Band bottom of a base-centred orthorhombic array of quantum dots with space group Cmcm

A particle in the infinite continuum has H = −∇²/(4π²) + V. The cell is spanned by perpendicular vectors of lengths 1, 0.8 and 1.25, with the extra translation (1/2, 1/2, 0). With centres in fractional coordinates, V = −6 in balls of radius 0.12 centred at (0.2, 0.2, 1/8), (0.2, 0.2, 3/8), (0.2, 0.8, 5/8), (0.2, 0.8, 7/8), (0.3, 0.3, 5/8), (0.3, 0.3, 7/8), (0.3, 0.7, 1/8) and (0.3, 0.7, 3/8); and V = 0 elsewhere. Bound its least energy E₀.

Bounds are rounded outwards (lower ones down, upper ones up), and each term in a sum's upper bound is rounded up. Percentage widths come from the printed numbers.

The balls fill f = 16×(4π/3)×0.12³ ≈ 0.115812 of the cell. So ⟨V⟩ ≈ −0.69487, its variance is σ² ≈ 3.6864, and −6 ≤ E₀ ≤ −0.694. Wave vectors are listed in the reciprocal basis, so exp(2πi G·r) is periodic for integers G = (h, j, l) with h + j even, and |G|² = h² + 1.5625j² + 0.64l². The ground state is periodic, and every wave but the constant has kinetic energy t = |G|² ≥ 0.64. Temple's bound fails, since 0.64 − 6 doesn't exceed ⟨V⟩. Capping all those t at 0.64 lowers H to 0.64 + V minus 0.64 times the projector on the constant. So E is a lower bound if 0.64 + V − E is positive, with harmonic mean at least 0.64. At E = −5.442 that mean is 1/(0.115812/0.082 + 0.884188/6.082) ≈ 0.6420.

The Fourier coefficients are V(G) = V f F S, where F = 3(sin x − x cos x)/x³ at x = 2π|G| × radius, and S is the mean of exp(−2πi G·r) over the centres. Let w sum |V(G)|² over a set of equivalent G, so that by Parseval the w total σ². Among the first shells, it vanishes for (0, 0, 1), (0, 0, 2), (2, 0, 1), (1, 1, 2) and (0, 0, 3). Off the constant, H ≥ t − 6, so by the Schur complement any E below −5.36 with Σ w/(t − 6 − E) ≤ ⟨V⟩ − E is a lower bound. Try E = −5.361, with F and w calculated from unrounded values:

G | count | t | x | F | S | w | w/(t − 0.639) ≤
(1, 1, 0) | 4 | 2.5625 | 1.21 | 0.862 | 0.095 | 0.013077 | 0.0068
(1, 1, 1) | 8 | 3.2025 | 1.35 | 0.829 | −0.208 | 0.11475 | 0.0448
(2, 0, 0) | 2 | 4 | 1.51 | 0.790 | −0.809 | 0.394777 | 0.1175

The remaining 3.164, or 86% of σ², has t ≥ 6.25 and adds at most 0.5639. The total, 0.7330, is under ⟨V⟩ − E ≥ 4.6661, so E₀ ≥ −5.361, which beats −5.442.

In real space, cut out a ball of radius 0.156 around each dot, with a free (Neumann) wall, which can only lower the energy. These don't overlap, and H ≥ 0 between them. At E = −3.017 the radial solution sin(qr)/r has q ≈ 10.8519, no node, and u′/u ≈ −5.3467 at r = 0.12. The outer solution, with decay rate 10.91359 and no slope at the wall, has the lower value −5.3474 there. Joined, they make a positive u with Hu ≥ Eu, so E₀ ≥ −3.017, which is better than −5.361.

Now keep all waves below t = Λ, and write [g] for a function's matrix in them. Schur's bound subtracts ([V²] − [V]²)/(Λ − 6 − E) from [V]. Capping the kinetic energy at Λ replaces [V] by [1/(Λ + V − E)]⁻¹ − Λ + E, since a positive g is at least [1/g]⁻¹. Either way, E is a lower bound if t plus that matrix has no eigenvalue below E.

waves | Λ | Ritz (upper) | Schur | capped | width/(⟨V⟩ − E₀) | time
1 | 0.640 | −0.69 | −6.05 | −5.45 | 854% | 5 ms
17 | 4 | −0.73 | −3.75 | −2.97 | 402% | 9 ms
43 | 8.32 | −0.92 | −2.12 | −1.76 | 151% | 10 ms
157 | 17.6 | −1.20 | −1.42 | −1.37 | 31% | 45 ms
399 | 33.3 | −1.247 | −1.304 | −1.299 | 9.3% | 0.3 s
979 | 61.6 | −1.252 | −1.277 | −1.276 | 4.3% | 2.6 s

So −1.276 ≤ E₀ ≤ −1.252. The table's percentages take ⟨V⟩ − E₀ as 0.55713. From 157 waves on, the width falls about as Λ^−1.6. The Ritz state has kinetic energy 0.78, and 34% of its weight in the balls, which fill 12%.

Second-order perturbation theory has Σw/t ≈ 0.005103 + 0.035831 + 0.098694, plus at most 0.5063. Its energy, in [−1.341, −0.834], isn't placed on either side of E₀ by these bounds.

At other strengths:

V scaled by | ⟨V⟩ | capped, one wave | E₀ from 399 waves
−1 | 0.695 | 0.067 | [0.439, 0.454]
0.25 | −0.174 | −0.975 | [−0.2005, −0.1984]
1 | −0.695 | −5.442 | [−1.299, −1.247]
4 | −2.779 | −23.436 | [−14.33, −13.51]